Delsarte–Yudin bounds for 61 particles on the sphere S² with the long-range repulsion −r

N = 61 classical particles lie on the unit sphere in ℝ³, and r is the chord between two. The energy E sums −r over all 1830 pairs, and E₀ is its minimum.

Bounds are rounded outwards (lower ones down, upper ones up). Gaps come from the printed bounds, and shares of the gap are rounded so that they add up.

With t = x·y = 1 − r²/2, a pair has f(t) = −(2 − 2t)^(1/2). The zonal polynomials of S² are P₁ = t, P₂ = (3t² − 1)/2, P₃ = (5t³ − 3t)/2, P₄ = (35t⁴ − 30t² + 3)/8, P₅ = (63t⁵ − 70t³ + 15t)/8, P₆ = (231t⁶ − 315t⁴ + 105t² − 5)/16, P₇ = (429t⁷ − 693t⁵ + 315t³ − 35t)/16, … By the addition theorem, each structure factor S_k = 1 + (2/61) Σ_pairs P_k(t) is a sum of squares. For h = Σ c_k P_k,
E = 1860.5 c₀ − 30.5 h(1) + Σ_pairs (f − h) + 30.5 Σ_(k≥1) c_k S_k,
so E₀ ≥ 1860.5 c₀ − 30.5 h(1) if h ≤ f and c₁, c₂, … ≥ 0.

Where should h touch f? The uniform moments are ⟨t^j⟩ = 0, 1/3, 0, 1/5, 0, 1/7, 0, 1/9, 0, … If S₁ to S_m vanished, a particle's 60 partners would have Σ t^j = 61⟨t^j⟩ − 1 = −1, 58/3, −1, 56/5, −1, 54/7, −1, 52/9, −1, … up to j = m. Rule m, the Gauss or Radau quadrature for these sums, puts w partners at each root t of a polynomial. As f's derivatives are nonnegative, its Hermite interpolant there is an h ≤ f. Each has c_k ≥ 0, and proves E₀ ≥ 30.5 Σ w f. The last column is the rule's own 1 + Σ w P_(m+1)(t), which no real configuration can make negative. The table skips some m, and its entries are calculated from the unrounded t and w.
m | polynomial | t (w) | f(t) | lower bound | S_(m+1)
1 | 60t + 1 | −0.017 (60) | −1.426 | −2610 | −29
2 | (t + 1)(177t − 55) | −1 (14.99), 0.311 (45.01) | −2.000, −1.174 | −2526.2 | −32
3 | 171t² + 6t − 55 | −0.585 (29.95), 0.550 (30.05) | −1.780, −0.9488 | −2496.1 | −22
4 | (t + 1)(275t² − 98t − 55) | −1 (6.65), −0.303 (30.68), 0.660 (22.67) | −2.000, −1.614, −0.8251 | −2486.88 | −23
7 | 1575t⁴ + 140t³ − 1290t² − 60t + 123 | −0.864 (10.35), −0.356 (19.42), 0.309 (19.47), 0.823 (10.76) | −1.931, −1.647, −1.176, −0.5955 | −2478.74 | −14
10 | (t + 1)(7161t⁵ − 1995t⁴ − 6510t³ + 1330t² + 1085t − 95) | −1 (1.63), −0.810 (9.38), −0.414 (14.26), 0.083 (15.36), 0.549 (12.49), 0.871 (6.89) | −2.000, −1.903, −1.682, −1.355, −0.9496, −0.5074 | −2477.658 | −10
12 | (t + 1)(8151t⁶ − 990t⁵ − 9405t⁴ + 900t³ + 2565t² − 150t − 95) | −1 (1.15), −0.865 (6.75), −0.573 (10.8), −0.179 (12.81), 0.242 (12.49), 0.616 (10.01), 0.881 (6) | −2.000, −1.931, −1.774, −1.536, −1.232, −0.8767, −0.4874 | −2477.5453 | −4.0
13 | degree 7 | −0.958 (3.26), −0.784 (7.24), −0.493 (10.33), −0.123 (11.94), 0.270 (11.72), 0.624 (9.61), 0.882 (5.91) | −1.979, −1.889, −1.728, −1.499, −1.209, −0.8670, −0.4855 | −2477.5381 | 3.5
At m = 14, the rule has a root outside (−1, 1). Rule 13 has S₁₅ = 14, S₁₆ = −2.7, S₁₇ = −4.6, S₁₈ = 1.9, S₁₉ = −1.0.

For an explicit h of degree 7, round the nodes to −0.9, −0.9, −0.4, −0.4, 0.3, 0.3, 0.8, 0.8 (doubled where h is tangent). Calculated unrounded and shown to 6 decimals, f's divided differences are
order 0: −1.949359, −1.949359, −1.67332, −1.67332, −1.183216, −1.183216, −0.632456, −0.632456
order 1: 0.512989, 0.552078, 0.597614, 0.700149, 0.845154, 1.101521, 1.581139
order 2: 0.078177, 0.091073, 0.146478, 0.207151, 0.512733, 0.959236
order 3: 0.025793, 0.04617, 0.086676, 0.254652, 0.893006
order 4: 0.016981, 0.033755, 0.13998, 0.531961
order 5: 0.013978, 0.062486, 0.326651
order 6: 0.028534, 0.155391
order 7: 0.074622
h = −1.949359 + 0.512989(t + 0.9) + 0.078177(t + 0.9)² + 0.025793(t + 0.9)²(t + 0.4) + 0.016981(t + 0.9)²(t + 0.4)² + 0.013978(t + 0.9)²(t + 0.4)²(t − 0.3) + 0.028534(t + 0.9)²(t + 0.4)²(t − 0.3)² + 0.074622(t + 0.9)²(t + 0.4)²(t − 0.3)²(t − 0.8)
= −1.414695 + 0.70762t + 0.18601t² + 0.085278t³ − 0.000759t⁴ + 0.021795t⁵ + 0.11808t⁶ + 0.074622t⁷
= −1.335974 + 0.793002 P₁ + 0.179802 P₂ + 0.075456 P₃ + 0.036631 P₄ + 0.018075 P₅ + 0.008179 P₆ + 0.002783 P₇.
Here f − h = (t + 0.9)²(t + 0.4)²(t − 0.3)²(t − 0.8)² f⁽⁸⁾(ξ)/40320 ≥ 0, h(1) = −0.22205 and E₀ ≥ −2478.9.

Rule 13 violates S₁₆ ≥ 0. Linear programs go further, with h ≤ f proved in interval arithmetic.
degree | k > 13 held at S_k ≈ 0 | nearest shells t (w) with w ≥ 0.01, uncertified | lower bound | next S_k ≤ −0.002 (k ≤ 36) | seconds
16 | 16 | 0.271 (11.66), 0.625 (9.59), 0.882 (5.91) | −2477.5378 | S₁₇ = −7.3 | 0.08
17 | 16, 17 | 0.281 (11.2), 0.626 (9.48), 0.882 (5.89) | −2477.5369 | S₁₈ = −6.0 | 0.08
18 | 16, 17, 18 | 0.299 (10.1), 0.629 (9.32), 0.883 (5.87) | −2477.5360 | S₁₉ = −7.4 | 0.08
19 | 16, 17, 18, 19 | 0.351 (6.62), 0.633 (9), 0.883 (5.85) | −2477.5347 | S₂₀ = −6.5 | 0.08
36 | 16, 17, 18, 19, 20, 21, 22, 23, 24, 27, 28, 31, 32, 33, 34, 35, 36 | 0.562 (5.28), 0.667 (5.11), 0.884 (5.75) | −2477.5315 | – | 0.2

The best of 1000 numerical descents has, numerically, the point group C1, 61 inequivalent sites and the Delaunay coordinations 5 (×12), 6 (×49), with t from −1 to 0.904. Its verified energy gives −2477.5315 ≤ E₀ ≤ −2477.5105. Random positions average −2440.00, so the correlation energy (the amount that the upper bound saves) is 37.51. Relative to the correlation energy, the gap is 353% at degree 1, 130% at 2, 50% at 3, 25% at 4, 3.3% at 7, 0.39% at 10, 0.093% at 12, 0.074% at 13, 0.073% at 16, 0.070% at 17, 0.068% at 18, 0.065% at 19 and 0.056% at 36.

Of the remaining gap of 0.0210, Σ (f − h) supplies 34.2% (all shares are uncertified, and from unrounded values). Here the trial's pairs are assigned to the relaxed optimum's nearest shell in t, for the first 7 of 16:
r | partners, relaxed | partners, trial | share of gap
0.483 | 5.75 | 5.84 | 31.8%
0.816 | 5.11 | 4.92 | 2.0%
0.935 | 5.28 | 5.8 | 0.3%
1.198 | 8.50 | 7.7 | 0.1%
1.327 | 4.32 | 4.49 | under 0.1%
1.428 | 0.74 | 2.23 | under 0.1%
1.521 | 8.31 | 5.38 | under 0.1%
The S_k supply 65.8%, with 24.2% from those that the next table leaves out. Forbidding P_k at degree 36 adds the last column to the relative gap. A 0 means zero within the solvers' tolerance.
k | c_k | relaxed S_k | trial S_k | share of gap | loss
1 | 0.798 | 0 | 4.1×10⁻¹¹ | under 0.1% | 2300%
2 | 0.187 | 0 | 4.6×10⁻⁷ | under 0.1% | 289%
10 | 0.00190 | 0 | 0.053 | 14.6% | 0.62%
11 | 0.000908 | 0 | 0.033 | 4.4% | 0.28%
12 | 0.000355 | 0 | 0.094 | 4.8% | 0.084%
13 | 9.02×10⁻⁵ | 0 | 0.75 | 9.9% | 0.013%
14 | 0 | 7.6 | 8.0 | 0% | 0
15 | 0 | 4.7 | 1.1 | 0% | 0
16 | 3.29×10⁻⁵ | 0 | 1.6 | 7.9% | 0.0070%

No slack term can exceed the gap, so a ground state has every r ≥ 0.22 (by interval bounds on the last f − h; the trial's least is 0.439) and S₁ ≤ 0.0210/(30.5c₁) ≤ 0.00087, or |Σx| ≤ 0.24.